Sharing the field among bonds: the XYZ model in a field on a graph of six sites and seven bonds

Each site has a spin ½ with Pauli matrices X, Y, Z, and a string is a product of these. Enclose the lowest eigenvalue E₀ of
  (a) H = −5X₁X₂ − Y₁Y₂ − Z₁Z₂ − 3X₁X₃ − 2Y₁Y₃ − Z₁Z₃ − 3X₂X₄ − 2Y₂Y₄ − 3X₃X₄ − 2Y₃Y₄ − 2X₃X₅ − 2Y₃Y₅ − 3X₄X₅ − Y₄Y₅ − Z₄Z₅ − 2X₄X₆ + Y₄Y₆ − Z₁ − 6Z₂ − 8Z₃ − Z₄ − Z₅ − 8Z₆
  (b) H = −8X₁X₂ − 2Y₁Y₂ − 3X₁X₃ + Z₁Z₃ − 3X₂X₄ + Z₂Z₄ − 9X₃X₄ − 3Y₃Y₄ − Z₃Z₄ − 4X₃X₅ − Y₃Y₅ − 4X₄X₅ − Y₄Y₅ − 9X₄X₆ − 3Y₄Y₆ − Z₄Z₆ − 6Z₁ − 6Z₂ − 8Z₃ − 12Z₄ − 4Z₅ − 4Z₆
  (c) H = −4X₁X₂ − Y₁Y₂ − 5X₁X₃ − 2Y₁Y₃ + 2Z₁Z₃ − 2X₂X₄ − 2Y₂Y₄ − 2X₃X₄ − Y₃Y₄ − 5X₃X₅ − Y₃Y₅ − 4X₄X₅ + Y₄Y₅ − 2X₄X₆ − Y₄Y₆ − Z₄Z₆ − 3Z₁ − 6Z₂ − 6Z₃ − 8Z₄ − 3Z₅ − 3Z₆

Bounds are rounded outwards (lower ones down, upper ones up). Percentages come from the rounded numbers as printed.

(a) Giving each term its own lowest eigenvalue, E₀ ≥ −60. On one bond, ZZ = q = ±1 is conserved, so YY = −qXX and the second Z is q times the first. That leaves two anticommuting strings, so xXX + yYY + zZZ with fields −b and −b′ has the lowest level qz − √((x − qy)² + (b + qb′)²), listed below for q = 1 and then −1. Each site's field may be divided among its bonds so as to raise the total. Split H into the left sides of
  −5X₁X₂ − Y₁Y₂ − Z₁Z₂ − 2Z₂ ≥ min(−1 − √(4² + 2²), 1 − √(6² + 2²)) = −1 − 2√5
  −3X₁X₃ − 2Y₁Y₃ − Z₁Z₃ − Z₁ − 2Z₃ ≥ min(−1 − √(1² + 3²), 1 − √(5² + 1²)) = −1 − √10
  −3X₂X₄ − 2Y₂Y₄ − 4Z₂ − (3/2)Z₄ ≥ min(−√(1² + (11/2)²), −√(5² + (5/2)²)) = −5√5/2
  −3X₃X₄ − 2Y₃Y₄ − 3Z₃ − (1/2)Z₄ ≥ min(−√(1² + (7/2)²), −√(5² + (5/2)²)) = −5√5/2
  −2X₃X₅ − 2Y₃Y₅ − 3Z₃ − Z₅ ≥ min(−√(0² + 4²), −√(4² + 2²)) = −2√5
  −3X₄X₅ − Y₄Y₅ − Z₄Z₅ + (1/2)Z₄ ≥ min(−1 − √(2² + (1/2)²), 1 − √(4² + (1/2)²)) = −1 − √17/2
  −2X₄X₆ + Y₄Y₆ + (1/2)Z₄ − 8Z₆ ≥ min(−√(3² + (15/2)²), −√(1² + (17/2)²)) = −√293/2
So E₀ ≥ −3 − 9√5 − √10 − √17/2 − √293/2 ≥ −36.9071.

For an upper bound, take these blocks side by side (unnormalized, with Z = 1 on ↑):
  5|↑↑⟩ + 2|↑↓⟩ + 3|↓↑⟩ + 2|↓↓⟩ on sites 1 and 2, with ⟨X₁⟩ = 19/21, ⟨Y₁⟩ = ⟨Y₂⟩ = 0, ⟨Z₁⟩ = ⟨Z₁Z₂⟩ = 8/21, ⟨X₂⟩ = ⟨X₁X₂⟩ = 16/21, ⟨Z₂⟩ = 13/21, ⟨Y₁Y₂⟩ = −4/21
  5|↑↑↑⟩ + 5|↑↑↓⟩ + 5|↑↓↑⟩ + 4|↑↓↓⟩ + 3|↓↑↑⟩ + 2|↓↑↓⟩ + 2|↓↓↑⟩ + |↓↓↓⟩ on sites 3, 4 and 5, with ⟨X₃⟩ = 78/109, ⟨Y₃⟩ = ⟨Y₄⟩ = 0, ⟨Z₃⟩ = 73/109, ⟨X₄⟩ = 106/109, ⟨Z₄⟩ = ⟨Z₅⟩ = 17/109, ⟨X₃X₄⟩ = ⟨X₃X₅⟩ = 76/109, ⟨Y₃Y₄⟩ = ⟨Y₃Y₅⟩ = 16/109, ⟨X₄X₅⟩ = 104/109, ⟨Y₄Y₅⟩ = 12/109, ⟨Z₄Z₅⟩ = −7/109
  7|↑⟩ + |↓⟩ on site 6, with ⟨X₆⟩ = 7/25, ⟨Y₆⟩ = 0, ⟨Z₆⟩ = 24/25
A term's mean is the product of its parts' means in the blocks. This gives ⟨H⟩ = −5·(16/21) + 4/21 − 8/21 − 3·(19/21)·(78/109) − (8/21)·(73/109) − 3·(16/21)·(106/109) − 3·(76/109) − 2·(16/109) − 2·(76/109) − 2·(16/109) − 3·(104/109) − 12/109 + 7/109 − 2·(106/109)·(7/25) − 8/21 − 6·(13/21) − 8·(73/109) − 17/109 − 17/109 − 8·(24/25) ≤ −33.3914.

Hence −36.9071 ≤ E₀ ≤ −33.3914, a gap of 11% of the trial energy's depth below the spectrum's mean (at 0). Numerically (uncertified) E₀ ≈ −33.8510, so the lower bound has 87% of the slack.

(b) Term by term, E₀ ≥ −94. Split H into the left sides of
  −8X₁X₂ − 2Y₁Y₂ − 4Z₁ − 4Z₂ ≥ min(−√(6² + 8²), −√(10² + 0²)) = −10
  −3X₁X₃ + Z₁Z₃ − 2Z₁ − 2Z₃ ≥ min(1 − √(3² + 4²), −1 − √(3² + 0²)) = −4
  −3X₂X₄ + Z₂Z₄ − 2Z₂ − 2Z₄ ≥ −4
  −9X₃X₄ − 3Y₃Y₄ − Z₃Z₄ − 4Z₃ − 4Z₄ ≥ min(−1 − √(6² + 8²), 1 − √(12² + 0²)) = −11
  −4X₃X₅ − Y₃Y₅ − 2Z₃ − 2Z₅ ≥ min(−√(3² + 4²), −√(5² + 0²)) = −5
  −4X₄X₅ − Y₄Y₅ − 2Z₄ − 2Z₅ ≥ −5
  −9X₄X₆ − 3Y₄Y₆ − Z₄Z₆ − 4Z₄ − 4Z₆ ≥ −11
So E₀ ≥ −50.

Both values of q tie on every bond, as these fields are tuned to make a product state exact. With ⟨Z⟩ = 1/2 and ⟨X⟩ = √3/2 on every site, ⟨H⟩ = −40·(3/4) − 40·(1/2) = −50. The bounds meet, so E₀ = −50.

(c) Term by term, E₀ ≥ −65. Split H into the left sides of
  −4X₁X₂ − Y₁Y₂ − Z₁ − 4Z₂ ≥ min(−√(3² + 5²), −√(5² + 3²)) = −√34
  −5X₁X₃ − 2Y₁Y₃ + 2Z₁Z₃ − 2Z₁ − 4Z₃ ≥ min(2 − √(3² + 6²), −2 − √(7² + 2²)) = −2 − √53
  −2X₂X₄ − 2Y₂Y₄ − 2Z₂ − 2Z₄ ≥ min(−√(0² + 4²), −√(4² + 0²)) = −4
  −2X₃X₄ − Y₃Y₄ − (1/2)Z₃ − 3Z₄ ≥ min(−√(1² + (7/2)²), −√(3² + (5/2)²)) = −√61/2
  −5X₃X₅ − Y₃Y₅ − (3/2)Z₃ − (7/2)Z₅ ≥ min(−√(4² + 5²), −√(6² + 2²)) = −√41
  −4X₄X₅ + Y₄Y₅ − (7/2)Z₄ + (1/2)Z₅ ≥ min(−√(5² + 3²), −√(3² + 4²)) = −√34
  −2X₄X₆ − Y₄Y₆ − Z₄Z₆ + (1/2)Z₄ − 3Z₆ ≥ min(−1 − √(1² + (5/2)²), 1 − √(3² + (7/2)²)) = −1 − √29/2
So E₀ ≥ −7 − √29/2 − 2√34 − √41 − √53 − √61/2 ≥ −38.9429.

For an upper bound, take these blocks side by side:
  5|↑↑⟩ − 4|↑↓⟩ − 5|↓↑⟩ + 2|↓↓⟩ on sites 1 and 3, with ⟨X₁⟩ = −33/35, ⟨Y₁⟩ = ⟨Y₃⟩ = 0, ⟨Z₁⟩ = 6/35, ⟨X₃⟩ = −6/7, ⟨Z₃⟩ = 3/7, ⟨X₁X₃⟩ = 6/7, ⟨Y₁Y₃⟩ = 2/7, ⟨Z₁Z₃⟩ = −6/35
  3|↑⟩ − |↓⟩ on site 2, with ⟨X₂⟩ = −3/5, ⟨Y₂⟩ = 0, ⟨Z₂⟩ = 4/5
  4|↑↑⟩ − 2|↑↓⟩ − |↓↑⟩ + |↓↓⟩ on sites 4 and 5, with ⟨X₄⟩ = −6/11, ⟨Y₄⟩ = ⟨Y₅⟩ = 0, ⟨Z₄⟩ = 9/11, ⟨X₅⟩ = −9/11, ⟨Z₅⟩ = ⟨X₄X₅⟩ = 6/11, ⟨Y₄Y₅⟩ = −2/11
  5|↑⟩ − |↓⟩ on site 6, with ⟨X₆⟩ = −5/13, ⟨Y₆⟩ = 0, ⟨Z₆⟩ = 12/13
This gives ⟨H⟩ = −4·(−33/35)·(−3/5) − 5·(6/7) − 2·(2/7) + 2·(−6/35) − 2·(−3/5)·(−6/11) − 2·(−6/7)·(−6/11) − 5·(−6/7)·(−9/11) − 4·(6/11) − 2/11 − 2·(−6/11)·(−5/13) − (9/11)·(12/13) − 3·(6/35) − 6·(4/5) − 6·(3/7) − 8·(9/11) − 3·(6/11) − 3·(12/13) ≤ −34.9341.

Hence −38.9429 ≤ E₀ ≤ −34.9341, a gap of 11% of the trial energy's depth below the spectrum's mean (at 0). Numerically E₀ ≈ −35.8754, so the lower bound has 77% of the slack.